Band bottom of a tetragonal array of quantum dots with space group P4₁22

A particle in the infinite continuum has H = −∇²/(4π²) + V. The cell is spanned by perpendicular vectors of lengths 1, 1 and 1.5. With centres in fractional coordinates, V = −1 in balls of radius 0.17 centred at (1/8, 1/4, 0.15), (1/8, 3/4, 0.35), (1/4, 1/8, 0.6), (1/4, 7/8, 0.9), (3/4, 1/8, 0.4), (3/4, 7/8, 0.1), (7/8, 1/4, 0.85) and (7/8, 3/4, 0.65); and V = 0 elsewhere. Bound its least energy E₀.

Bounds are rounded outwards (lower ones down, upper ones up), and each term in a sum's upper bound is rounded up. Percentage widths come from the printed numbers.

The balls fill f = 8×(4π/3)×0.17³/1.5 ≈ 0.10976 of the cell. So ⟨V⟩ ≈ −0.10976, its variance is σ² ≈ 0.09771, and −1 ≤ E₀ ≤ −0.1097. Wave vectors are listed in the reciprocal basis, so exp(2πi G·r) is periodic for integers G = (h, j, l), and |G|² = h² + j² + (4/9)l². The ground state is periodic, and every wave but the constant has kinetic energy t = |G|² ≥ 4/9. Temple's bound fails, since 4/9 − 1 doesn't exceed ⟨V⟩. Capping all those t at 4/9 lowers H to 4/9 + V minus 4/9 times the projector on the constant. So E is a lower bound if 4/9 + V − E is positive, with harmonic mean at least 4/9. At E = −0.6327 that mean is 1/(0.10976/(4/9 − 0.3673) + 0.89024/(4/9 + 0.6327)) ≈ 0.44459.

The Fourier coefficients are V(G) = V f F S, where F = 3(sin x − x cos x)/x³ at x = 2π|G| × radius, and S is the mean of exp(−2πi G·r) over the centres. Let w sum |V(G)|² over a set of equivalent G, so that by Parseval the w total σ². Among the first shells, it vanishes for (0, 0, 1), (0, 0, 2) and (1, 1, 0). Off the constant, H ≥ t − 1, so by the Schur complement any E below −5/9 with Σ w/(t − 1 − E) ≤ ⟨V⟩ − E is a lower bound. Try E = −0.5556, with F and w calculated from unrounded values:

G | count | t | x | F | S | w | w/(t − 0.4444) ≤
(1, 0, 0) | 4 | 1 | 1.07 | 0.890 | 0.354 | 0.004776 | 0.00860
(1, 0, 1) | 8 | 13/9 | 1.28 | 0.845 | 0.008 | 4.25×10⁻⁶ | 0.00001
(1, 1, 1) | 8 | 22/9 | 1.67 | 0.747 | 0.208 − 0.208i | 0.00465 | 0.00233
(1, 0, 2) | 8 | 25/9 | 1.78 | 0.717 | −0.109 | 0.000591 | 0.00026
(1, 1, 2) | 8 | 34/9 | 2.08 | 0.630 | 0.672i | 0.01731 | 0.00520

The remaining 0.0704, or 72% of σ², has t ≥ 4 and adds at most 0.01980. The total, 0.03620, is under ⟨V⟩ − E ≥ 0.44584, so E₀ ≥ −0.5556, which beats −0.6327.

In real space, cut out a ball of radius 0.257 around each dot, with a free (Neumann) wall, which can only lower the energy. These don't overlap, and H ≥ 0 between them. At E = −0.3107 the radial solution sin(qr)/r has q ≈ 5.2166, no node, and u′/u ≈ −1.629 at r = 0.17. The outer solution, with decay rate 3.502 and no slope at the wall, has the lower value −1.630 there. Joined, they make a positive u with Hu ≥ Eu, so E₀ ≥ −0.3107, which is better than −0.5556.

Now keep all waves below t = Λ, and write [g] for a function's matrix in them. Schur's bound subtracts ([V²] − [V]²)/(Λ − 1 − E) from [V]. Capping the kinetic energy at Λ replaces [V] by [1/(Λ + V − E)]⁻¹ − Λ + E, since a positive g is at least [1/g]⁻¹. Either way, E is a lower bound if t plus that matrix has no eigenvalue below E.

waves | Λ | Ritz (upper) | Schur | capped | width/(⟨V⟩ − E₀) | time
1 | 4/9 | −0.10 | −0.72 | −0.64 | 2376% | 4 ms
17 | 2 | −0.114 | −0.200 | −0.191 | 339% | 5 ms
45 | 4 | −0.121 | −0.150 | −0.147 | 114% | 8 ms
145 | 76/9 | −0.1307 | −0.1367 | −0.1363 | 25% | 57 ms
375 | 16 | −0.1323 | −0.1343 | −0.1343 | 8.8% | 0.6 s
1009 | 265/9 | −0.13249 | −0.13339 | −0.13338 | 3.9% | 11 s

So −0.13338 ≤ E₀ ≤ −0.13249. The table's percentages take ⟨V⟩ − E₀ as 0.02273. From 145 waves on, the width falls about as Λ^−1.5. The Ritz state has kinetic energy 0.026, and 16% of its weight in the balls, which fill 11%.

Second-order perturbation theory has Σw/t ≈ 0.00478 + 3×10⁻⁶ + 0.00190 + 0.00021 + 0.00458, plus at most 0.01760. Its energy, in [−0.1389, −0.1212], isn't placed on either side of E₀ by these bounds.

At other strengths:

V scaled by | ⟨V⟩ | capped, one wave | E₀ from 375 waves
−1 | 0.1098 | 0.0346 | [0.0917, 0.0929]
0.25 | −0.0274 | −0.0500 | [−0.02880, −0.02870]
1 | −0.1098 | −0.6327 | [−0.1343, −0.1323]
4 | −0.4390 | −3.6097 | [−1.040, −0.984]